Weighted cluster bounds for the Hubbard model on a chain with triangles, four-rings and four sites per cell at n = 7/4

Spin-½ electrons move on an infinite one-dimensional lattice with sites A, B, C and D in each cell. Each cell's bonds, with the far end's cell offset in brackets, are of five types:
  α: A–B, A–D
  β: A–C
  γ: B–D
  δ: A–A(1)
  ζ: C–C(1)
Coordination numbers are 5 for A, 2 for B and D, and 3 for C.

  H = −Σ_bonds t T_ij + Σ_sites U d_i,

with T_ij = Σ_σ (c†_iσ c_jσ + h.c.), n_i = n_i↑ + n_i↓ and d_i = n_i↑ n_i↓. Here t = 1 and U = 2. There are n = 7/4 electrons per site, or 7 per cell, and e is the ground-state energy per site. How well do clusters of 2 to 8 sites, and stars, bound e from below?

Bounds are rounded outwards (lower ones down, upper ones up), and levels are rounded down unless marked “about”; a tiny safety margin can shift even round values. Unless stated otherwise, gaps and percentages come from the printed numbers.

Single bonds. Sharing each site's terms equally among its bonds writes H − μ Σ n_i, with μ = 5.2, as a sum of two-site operators h.
  α, 2 per cell (1 = A, 2 = B): h = −T_12 + 0.4 d_1 + d_2 − 1.04 n_1 − 2.6 n_2. With N = 0 to 4 electrons the lowest levels are 0, −3.0883, −5.5902, −4.76 − 0.04√769 ≥ −5.8693 and −5.88.
  β, 1 per cell (1 = A, 2 = C): h = −T_12 + 0.4 d_1 + (2/3) d_2 − 1.04 n_1 − (26/15) n_2. The levels are 0, −2.4451, −4.5836, −4.6492 and −4.48.
  γ, 1 per cell (1 = B, 2 = D): h = −T_12 + (d_1 + d_2) − 2.6(n_1 + n_2). The levels are 0, −3.6, −4.7 − 0.5√17 ≥ −6.7616, −7.8 and −8.4.
  δ, 1 per cell (1 = A, 2 = A): h = −T_12 + 0.4(d_1 + d_2) − 1.04(n_1 + n_2). The levels are 0, −2.04, −1.88 − 0.2√101 ≥ −3.8900, −3.72 and −3.36.
  ζ, 1 per cell (1 = C, 2 = C): h = −T_12 + (2/3)(d_1 + d_2) − (26/15)(n_1 + n_2). The levels are 0, −41/15, −47/15 − (1/3)√37 ≥ −5.1610, −83/15 and −5.6.
A cell has ⟨Σ n_i⟩ = 7, so e ≥ [2 × (−5.88) − 4.6492 − 8.4 − 3.89 − 5.6 + 5.2 × 7]/4 = 0.5252.

Stars. Give each site its own terms, with μ = 3.8, and half of each of its bonds. Its neighbours then enter through a single orbital 2, with hopping ½√(Σt²).
  A: Σt² = 5 × 1², so h = −√1.25 T_12 + 2 d_1 − 3.8 n_1, with lowest levels 0, −1.9 − 0.9√6 ≥ −4.1046, −6.6225, −4.7 − 0.1√206 ≥ −6.1353 and −5.6 for N = 0 to 4.
  B and D: Σt² = 2 × 1², so h = −√0.5 T_12 + 2 d_1 − 3.8 n_1, with lowest levels 0, −1.9 − 0.1√411 ≥ −3.9274, −6.0741, −4.7 − 0.1√131 ≥ −5.8446 and −5.6 for N = 0 to 4.
  C: Σt² = 3 × 1², so h = −√0.75 T_12 + 2 d_1 − 3.8 n_1, with lowest levels 0, −1.9 − 0.2√109 ≥ −3.9881, −6.2719, −4.7 − 0.2√39 ≥ −5.9490 and −5.6 for N = 0 to 4.
So e ≥ [−6.6225 + 2 × (−6.0741) − 6.2719 + 3.8 × 7]/4 ≥ 0.3893.

Upper bounds come from trial states. Uncorrelated sites, filled at random so as to minimize just the on-site terms, have energy 1.5. A Hartree–Fock state with no appreciable local spins and about equal densities on equivalent sites gives e ≤ 0.9040. Matrix-product states of bond dimension 16, 40 and 100 give e ≤ 0.8993, 0.8947 and 0.8939. A gap is the distance from a lower bound to 0.8939, relative to the energy 1.5 − 0.8939 = 0.6061 gained over the uncorrelated sites.

Anderson's clusters. Averaging a ground state over the lattice's symmetries keeps its energy and gives equivalent terms equal means. The equivalent sites are B ~ D. So if a cluster operator h has the same total coefficient, for each type of term, as one cell of H − μ Σ n_i, then 4e − 7μ = ⟨h⟩, which is at least the lowest level λ of h over all sectors of particle number and Sᶻ. Each bound has its own best μ, and a cluster's means refer to a mixture of the lowest states of h with the right density. Several clusters (I, II, …) may share h, and then their λ add. In equal sharing, each of them counts once for every symmetric copy that it has per cell. The table gives the lower bound on e when each total is shared equally, and when the shares are optimized. Sites are named by position, so B1 is site B of cell 1.
row | sites | shape | bonds | largest sector | equal weights | optimized | gap | seconds
(a) | A0 B0 D0; A0 C0 A1; A0 C0 C1 | triangle; path; path | 2α 1γ; 1β 1δ; 1β 1ζ | 9 | 0.6356 | 0.7238 | 28% | 0.2
(b) | A0 B0 D0; A0 C0 C1; A0 B0 A1 | triangle; path; path | 2α 1γ; 1β 1ζ; 1α 1δ | 9 | 0.6321 | 0.7136 | 30% | 0.2
(c) | A0 B0 C0 D0; A0 C0 A1 C1 | triangle, one dangling site; 4-ring | 2α 1β 1γ; 2β 1δ 1ζ | 36 | 0.6782 | 0.7303 | 27% | 0.1
(d) | A0 B0 C0 D0 A1; A0 B0 C0 D0 C1 | triangle, two dangling sites; triangle, two dangling sites | 2α 1β 1γ 1δ; 2α 1β 1γ 1ζ | 100 | 0.6547 | 0.7265 | 28% | 0.3
(e) | A0 B0 C0 D0 A1 C1 | triangle, 4-ring | 2α 2β 1γ 1δ 1ζ | 400 | 0.7247 | 0.7309 | 27% | 0.3
(f) | A0 B0 C0 D0 A1 B1 C1 | triangle, 4-ring, one dangling site | 3α 2β 1γ 1δ 1ζ | 1225 | 0.7282 | 0.7310 | 27% | 0.8
(g) | A0 C0 A1 B1 C1 D1 A2 | triangle, 4-ring, one dangling site | 2α 2β 1γ 2δ 1ζ | 1225 | 0.7244 | 0.7900 | 17% | 1
(h) | A0 B0 C0 D0 A1 B1 C1 D1 | two triangles, 4-ring | 4α 2β 2γ 1δ 1ζ | 4900 | 0.7311 | 0.7311 | 27% | 2
(i) | A0 C0 A1 B1 C1 D1 A2 C2 | triangle, two 4-rings | 2α 3β 1γ 2δ 2ζ | 4900 | 0.7828 | 0.8436 | 8.3% | 4
With equal weights (d) and (g) each lose to some smaller cluster. Optimized, (g) with 7 sites beats every equal-weight row.

Number the sites as listed, from 1. Row (a) has bonds α 12 13, γ 23 in I, β 12, δ 13 in II and β 12, ζ 23 in III. Its optimized weights, at μ = 4.74, round to
  h on I = −2(T_12 + T_13)/2 − T_23 − 0.02 d_1 + 4(d_2 + d_3)/2 − 0.52 n_1 − 9.48(n_2 + n_3)/2.
  h on II = −0.71 T_12 − T_13 + 1.21 d_1 + 0.64 d_3 + 0.95 d_2 − 2.47 n_1 − 1.42 n_3 − 1.58 n_2.
  h on III = −0.29 T_12 − T_23 + 0.17 d_1 + 0.71 d_2 + 0.34 d_3 − 0.33 n_1 − 1.91 n_2 − 1.25 n_3.
With 0, 1, 2, … electrons the lowest levels are about 0.00, −6.10, −11.50, −14.19, −16.015, −16.015, −16.020 on I; 0.00, −3.30, −6.09, −7.49, −8.400, −8.403, −8.14 on II; 0.00, −2.66, −5.01, −5.48, −5.867, −5.864, −5.76 on III. The proved minima give e ≥ [−16.0201 − 8.4032 − 5.8672 + 4.74 × 7]/4 ≥ 0.7223. A separate certificate, not shown, has less rounded coefficients, and its own minima over all particle numbers give 0.7238.

Row (c) has bonds α 12 14, β 13, γ 24 in I and β 12 34, δ 13, ζ 24 in II. Its optimized weights, at μ = 4.87, round to
  h on I = −2(T_12 + T_14)/2 − T_24 − 0.01 d_1 + 4(d_2 + d_4)/2 − 0.51 n_1 − 9.74(n_2 + n_4)/2.
  h on II = −(T_12 + T_34)/2 − T_13 − T_24 + 2.01(d_1 + d_3)/2 + 2(d_2 + d_4)/2 − 4.36(n_1 + n_3)/2 − 4.87(n_2 + n_4)/2.
The levels are about 0.00, −6.22, −11.74, −14.55, −16.502, −16.507, −16.510, −16.510, −16.510 on I; 0.00, −3.82, −7.43, −9.99, −12.36, −13.61, −14.660, −14.662, −14.45 on II. The proved minima give e ≥ [−16.5101 − 14.6617 + 4.87 × 7]/4 ≥ 0.7295. A separate certificate with less rounded coefficients gives 0.7303.

Row (e) has bonds α 12 14, β 13 56, γ 24, δ 15, ζ 36. Its optimized weights, at μ = 4.87, round to
  h = −2(T_12 + T_14)/2 − 0.79 T_13 − 0.21 T_56 − T_24 − T_15 − T_36 + 1.36 d_1 + 0.64 d_5 + 4(d_2 + d_4)/2 + 1.4 d_3 + 0.6 d_6 − 3.21 n_1 − 1.66 n_5 − 9.74(n_2 + n_4)/2 − 3.11 n_3 − 1.76 n_6.
The levels are about 0.00, −6.55, −12.57, −16.48, −20.00, −22.90, −25.24, −27.34, −29.25, −30.30, −31.166, −31.165, −30.96. The proved minimum gives e ≥ [−31.1663 + 4.87 × 7]/4 ≥ 0.7309.

Row (i) has bonds α 34 36, β 12 35 78, γ 46, δ 13 37, ζ 25 58. In its certificate, at μ = 3.19, h is the sum over rows of the coefficient times the average of the operators.
operators | equal share | mean at equal shares (uncertified) | optimized coefficient, rounded
T_ij on β bonds, total −1:
  T_12, T_78 | 2/3 | 0.29 | −0.34
  T_35 | 1/3 | 0.67 | −0.66
d_i on A, total 2:
  d_1, d_7 | 2/3 | 0.76 | 0.44
  d_3 | 1/3 | 0.27 | 1.56
d_i on C, total 2:
  d_2, d_8 | 2/3 | 0.75 | 0.57
  d_5 | 1/3 | 0.57 | 1.43
n_i on A, total −3.19:
  n_1, n_7 | 2/3 | 1.75 | −0.64
  n_3 | 1/3 | 1.10 | −2.55
n_i on C, total −3.19:
  n_2, n_8 | 2/3 | 1.74 | −0.97
  n_5 | 1/3 | 1.53 | −2.22
The terms that leave no choice add −2(T_34 + T_36)/2 − T_46 − (T_13 + T_37)/2 − (T_25 + T_58)/2 + 4(d_4 + d_6)/2 − 6.38(n_4 + n_6)/2.
The levels are about 0.00, −5.08, −9.66, −12.29, −14.40, −15.72, −16.72, −17.45, −18.01, −18.49, −18.73, −18.85, −18.949, −18.955, −18.956, −18.32, −17.52. The proved minimum gives e ≥ [−18.9561 + 3.19 × 7]/4 ≥ 0.8434. A separate certificate with less rounded coefficients gives 0.8436. Equal weights let ⟨n_1⟩ exceed ⟨n_3⟩ by 0.65, and the optimum brings both to about 1.46.

Reweighting (i) gains 0.0608, or 55% of its gap at equal weights. By the unrounded bounds of separate runs, reweighting only n_i gives 95% of that gain, only d_i gives 87% and only T_ij gives 16%. Reweighting all but n_i gives 89%, all but d_i gives 95% and all but T_ij gives 98%.

The gap 0.0503 of (i) splits among the terms of H by the difference of their uncertified means:
term | coefficient per site | mean in the bound | in the best trial state | part of the gap
T_ij on α bonds | −0.5 | 0.37164 | 0.33509 | 0.0183
T_ij on β bonds | −0.25 | 0.81209 | 0.85172 | −0.0099
T_ij on γ bonds | −0.25 | −0.12882 | −0.10809 | −0.0052
T_ij on δ bonds | −0.25 | 0.80862 | 0.67399 | 0.0337
T_ij on ζ bonds | −0.25 | 0.51471 | 0.47020 | 0.0111
d_i on A | 0.5 | 0.51077 | 0.51072 | −0.00003
d_i on B and D | 1 | 0.93514 | 0.94574 | 0.0106
d_i on C | 0.5 | 0.68124 | 0.66442 | −0.0084
These approximate parts add up to 0.0502.

Result: 0.8436 ≤ e ≤ 0.8939, a gap of 8.3%. The lower bound comes from the separate certificate for row (i). The best mean-field energy found, 0.9040, is too high by 0.0101 to 0.0604.